Bound states of a network with six attractive vertices and four leads

The wires are AB, AC, AD, CG, DF, EH, HI of length 1; BC, DE, EG, FI, GJ, IJ of length 2. Half-infinite leads start at B, G, H and J. A continuous ψ has the energy ∫ψ′² + Σαψ(vertex)², with α = −1 at B, C, E, F, I and J; α = 0 at A, D, G and H. Count the levels λ = −κ² below the continuum, and bound them.

Bounds on λ and κ are rounded outwards (lower ones down, upper ones up), and for the supersolution κ coth κℓ is rounded down and κ/sinh κℓ up. Percentages and factors come from the printed bounds, and are rounded up.

For given vertex values, named after the vertices, the least energy is approached with ψ linear on the wires and nearly constant on the leads:

3A² + B²/2 + 3C²/2 + 5D²/2 + E² + F²/2 + 2G² + 2H² + I² − 2AB − 2AC − 2AD − BC − 2CG − DE − 2DF − EG − 2EH − FI − GJ − 2HI − IJ
= (1/2)(B − 2A − C)² + (A − 2C − D)² − 3(C + 2D/3 + G/3)² + (1/2)(F − 2D − I)² + 2(H − E/2 − I/2)² + (5/6)(D − 3E/5 + 4G/5 − 6I/5)² + (1/5)(E − G/2 − 11I/2)² + (7/4)(G + I/7 − 2J/7)² − (51/7)(I + J/17)² − (2/17)J².

With three negative squares, there are exactly three negative levels.

Cutting every wire at its midpoint lowers all levels, and forcing ψ = 0 at a vertex's neighbours raises the lowest. Either way, each attractive vertex is left at the centre of a star, whose κ solves one equation.

vertex | cut star | pinned star
B | κ[1 + tanh(κ/2) + tanh(κ)] = 1, κ ≤ 0.562 | unbound: Σ1/ℓ = 3/2 ≥ 1
C | κ[2 tanh(κ/2) + tanh(κ)] = 1, κ ≤ 0.745 | unbound: Σ1/ℓ = 5/2 ≥ 1
E, I | κ[tanh(κ/2) + 2 tanh(κ)] = 1, κ ≤ 0.67 | unbound: Σ1/ℓ = 2 ≥ 1
F | κ[tanh(κ/2) + tanh(κ)] = 1, κ ≤ 0.888 | unbound: Σ1/ℓ = 3/2 ≥ 1
J | κ[1 + 2 tanh(κ)] = 1, κ ≤ 0.514 | unbound: Σ1/ℓ = 1 ≥ 1

So λ₁ ≥ −0.789. No pinned star binds, though the network does.

For given vertex values, the least energy plus κ²∫ψ² is a quadratic form. Its matrix Q has the diagonal α + κ×(leads) + Σκ coth κℓ and the off-diagonals −κ/sinh κℓ. At κ = 0.55, (κ coth κℓ, κ/sinh κℓ) is (1.098, 0.952) for ℓ = 1; (0.687, 0.412) for ℓ = 2. Rounded down and applied to (41, 43, 44, 54, 49, 101, 27, 40, 66, 42), Q gives

A: 3.294×41 − 0.952×(43 + 44 + 54) = 0.822
B: 1.335×43 − 0.952×41 − 0.412×44 = 0.245
C: 1.883×44 − 0.952×(41 + 27) − 0.412×43 = 0.4
D: 2.883×54 − 0.952×(41 + 101) − 0.412×49 = 0.31
E: 1.472×49 − 0.412×(54 + 27) − 0.952×40 = 0.676
F: 0.785×101 − 0.952×54 − 0.412×66 = 0.685
G: 3.022×27 − 0.952×44 − 0.412×(49 + 42) = 2.214
H: 2.746×40 − 0.952×(49 + 66) = 0.36
I: 1.472×66 − 0.412×(101 + 42) − 0.952×40 = 0.156
J: 0.924×42 − 0.412×(27 + 66) = 0.492

Such a positive vector with no negative row (a supersolution) makes Q positive semidefinite, so λ₁ ≥ −0.3025. In general Q has one negative pivot for each level below −κ². Take the pivots from A to J.

At κ = 0.544 they are 3.29, 1.05, 1.15, 2.35, 1.39, 0.373, 1.87, 1.97, 0.328, 0.0061, and at 0.543 the negative one is J's −0.026, so −0.2960 ≤ λ₁ ≤ −0.2948.
At κ = 0.314 they are 3.10, 0.598, 0.298, 0.411, 0.627, −3.76, 3.75, 1.63, 0.197, 0.015, and at 0.313 the negative ones are F's −4.7 and J's −0.0086, so −0.09860 ≤ λ₂ ≤ −0.09796.
At κ = 0.0863 they are 3.01, 0.262, −1.45, 3.08, 0.932, 0.155, 1.96, 0.824, −3.70, 0.00013, and at 0.0862 the negative ones are C's −1.4, I's −3.7 and J's −3.4×10⁻⁵, so −0.007448 ≤ λ₃ ≤ −0.007430.

Against those upper bounds, κ² of the deepest cut stars overstates the binding energies by at most a factor of 2.7, a factor of 5.7 and a factor of 61, and the supersolution, with κ set just above the numerical ground state's, overstates the first by at most 2.7%.

With R the inverse of the zero-energy form's matrix, changing one α by −1/Rᵥᵥ makes that form singular, and a level passes through zero.

vertex | α | Rᵥᵥ | the count becomes
A | 0 | −1/6 | 2 for α ≥ 6
B | −1 | −7/6 | 2 for α ≥ −1/7 ≈ −0.143
C | −1 | −1/2 | 2 for α ≥ 1
D | 0 | −7/6 | 2 for α ≥ 6/7 ≈ 0.857
E | −1 | 5/6 | 4 for α < −11/5
F | −1 | −37/6 | 2 for α ≥ −31/37 ≈ −0.838
G | 0 | −1/6 | 2 for α ≥ 6
H | 0 | 1/4 | 4 for α < −4
I | −1 | −1/6 | 2 for α ≥ 5
J | −1 | −17/2 | 2 for α ≥ −15/17 ≈ −0.882